The curvature of the energy in N for hard-core bosons on a graph of five sites and eight bonds

The bonds ⟨ij⟩ are 1–2, 1–3, 2–3, 2–4, 2–5, 3–4, 3–5, 4–5. N bosons, at most one to a site, have H = Σ [V nᵢnⱼ − t(bᵢ†bⱼ + bⱼ†bᵢ)]. With E(N) the lowest eigenvalue, is G = E(N + 1) + E(N − 1) − 2E(N) positive?
  (a) N = 3; t = 2 on 1–2, 1–3, 2–3, 4–5 and 1 elsewhere; V = 4 on 4–5, −2 on 1–2, 1–3, 2–3 and 2 elsewhere
  (b) N = 3; t = 3; V = −1

Bounds are rounded outwards (lower ones down, upper ones up). Percentages come from the rounded numbers as printed.

(a) Take N = 2. No off-diagonal element is positive, so by Perron–Frobenius some ground state is nonnegative and has every symmetry. Up to the site permutations (2 3) and (4 5), the amplitudes (with their weights) are ψ₁ on 11000 (2), ψ₂ on 10010 (2), ψ₃ on 01100 (1), ψ₄ on 01010 (4), ψ₅ on 00011 (1). The weight w counts the configurations that share an amplitude. H is symmetric for the squared norm Σ wψ², and ⟨H⟩ = Σ wψ(Hψ)/Σ wψ². On the amplitudes, H acts as
  (Hψ)₁ = −4ψ₁ − 2ψ₂ − 2ψ₃
  (Hψ)₂ = −2ψ₁ − 2ψ₂ − 4ψ₄
  (Hψ)₃ = −4ψ₁ − 2ψ₃ − 4ψ₄
  (Hψ)₄ = −2ψ₂ − ψ₃ − 2ψ₄ − ψ₅
  (Hψ)₅ = −4ψ₄ + 4ψ₅
For any positive ψ, the lowest level is a weighted average of the entry-by-entry ratios Hψ/ψ, as the overlap of ψ with that nonnegative ground state shows. So the least ratio is a lower bound (Barta), while ⟨H⟩ is an upper bound. ψ = (31, 22, 33, 15, 6) gives Hψ = (−234, −166, −250, −113, −36), with ratios of about −7.55, −7.55, −7.58, −7.53, −6. The least gives E(2) ≥ −250/33 ≥ −7.5758, and ⟨H⟩ = (−14508 − 7304 − 8250 − 6780 − 216)/(1922 + 968 + 1089 + 900 + 36) ≤ −7.5397.

Take N = 3. The amplitudes (with their weights) are ψ₁ on 11100 (1), ψ₂ on 11010 (4), ψ₃ on 10011 (1), ψ₄ on 01110 (2), ψ₅ on 01011 (2). Now
  (Hψ)₁ = −6ψ₁ − 4ψ₂
  (Hψ)₂ = −ψ₁ − 4ψ₂ − ψ₃ − 2ψ₄
  (Hψ)₃ = −4ψ₂ + 4ψ₃ − 4ψ₅
  (Hψ)₄ = −4ψ₂ − 2ψ₅
  (Hψ)₅ = −2ψ₃ − 2ψ₄ + 6ψ₅
ψ = (40, 18, 8, 10, 3) gives Hψ = (−312, −140, −52, −78, −18), with ratios of about −7.8, −7.78, −6.5, −7.8, −6. The least gives E(3) ≥ −39/5 = −7.8, and ⟨H⟩ = (−12480 − 10080 − 416 − 1560 − 108)/(1600 + 1296 + 64 + 200 + 18) ≤ −7.7545.

Take N = 4. The amplitudes (with their weights) are ψ₁ on 11110 (2), ψ₂ on 11011 (2), ψ₃ on 01111 (1). Now
  (Hψ)₁ = −4ψ₁ − 2ψ₂
  (Hψ)₂ = −2ψ₁ + 4ψ₂ − 2ψ₃
  (Hψ)₃ = −4ψ₂ + 10ψ₃
ψ = (39, 10, 3) gives Hψ = (−176, −44, −10), with ratios of about −4.51, −4.4, −3.33. The least gives E(4) ≥ −176/39 ≥ −4.5129, and ⟨H⟩ = (−13728 − 880 − 30)/(3042 + 200 + 9) ≤ −4.5026.

Hence G ≥ −4.5129 − 7.5758 − 2·(−7.7545) = 3.4203 and G ≤ −4.5026 − 7.5397 − 2·(−7.8) = 3.5577, a range of 4.0% of the uncertified numerical value 3.476. So G > 0, and at any chemical potential μ strictly between −0.1787 and 3.2416, E − μN is lower at N = 3 than at 2 or 4.

(b) Take N = 2. Up to the site permutations (2 3) and (4 5), the amplitudes (with their weights) are ψ₁ on 11000 (2), ψ₂ on 10010 (2), ψ₃ on 01100 (1), ψ₄ on 01010 (4), ψ₅ on 00011 (1). Now
  (Hψ)₁ = −4ψ₁ − 6ψ₂ − 3ψ₃
  (Hψ)₂ = −6ψ₁ − 3ψ₂ − 6ψ₄
  (Hψ)₃ = −6ψ₁ − ψ₃ − 12ψ₄
  (Hψ)₄ = −3ψ₂ − 3ψ₃ − 7ψ₄ − 3ψ₅
  (Hψ)₅ = −12ψ₄ − ψ₅
ψ = (22, 25, 34, 30, 25) gives Hψ = (−340, −387, −526, −462, −385), with ratios of about −15.45, −15.48, −15.47, −15.4, −15.4. The least gives E(2) ≥ −15.48, and ⟨H⟩ = (−14960 − 19350 − 17884 − 55440 − 9625)/(968 + 1250 + 1156 + 3600 + 625) ≤ −15.4308.

Take N = 3. The amplitudes (with their weights) are ψ₁ on 11100 (1), ψ₂ on 11010 (4), ψ₃ on 10011 (1), ψ₄ on 01110 (2), ψ₅ on 01011 (2). Now
  (Hψ)₁ = −3ψ₁ − 12ψ₂
  (Hψ)₂ = −3ψ₁ − 8ψ₂ − 3ψ₃ − 3ψ₄
  (Hψ)₃ = −12ψ₂ − ψ₃ − 6ψ₅
  (Hψ)₄ = −6ψ₂ − 6ψ₄ − 6ψ₅
  (Hψ)₅ = −3ψ₃ − 6ψ₄ − 6ψ₅
ψ = (32, 37, 40, 38, 32) gives Hψ = (−540, −626, −676, −642, −540), with ratios of about −16.875, −16.92, −16.9, −16.89, −16.875. The least gives E(3) ≥ −626/37 ≥ −16.9190, and ⟨H⟩ = (−17280 − 92648 − 27040 − 48792 − 34560)/(1024 + 5476 + 1600 + 2888 + 2048) ≤ −16.9008.

Take N = 4. The amplitudes (with their weights) are ψ₁ on 11110 (2), ψ₂ on 11011 (2), ψ₃ on 01111 (1). Now
  (Hψ)₁ = −8ψ₁ − 6ψ₂
  (Hψ)₂ = −6ψ₁ − 7ψ₂ − 3ψ₃
  (Hψ)₃ = −6ψ₂ − 6ψ₃
ψ = (31, 34, 24) gives Hψ = (−452, −496, −348), with ratios of about −14.58, −14.59, −14.5. The least gives E(4) ≥ −248/17 ≥ −14.5883, and ⟨H⟩ = (−28024 − 33728 − 8352)/(1922 + 2312 + 576) ≤ −14.5746.

Hence G ≥ −14.5883 − 15.48 − 2·(−16.9008) = 3.7333 and G ≤ −14.5746 − 15.4308 − 2·(−16.919) = 3.8326, a range of 2.6% of the numerical value 3.796. So G > 0, and at any chemical potential μ strictly between −1.4208 and 2.3125, E − μN is lower at N = 3 than at 2 or 4.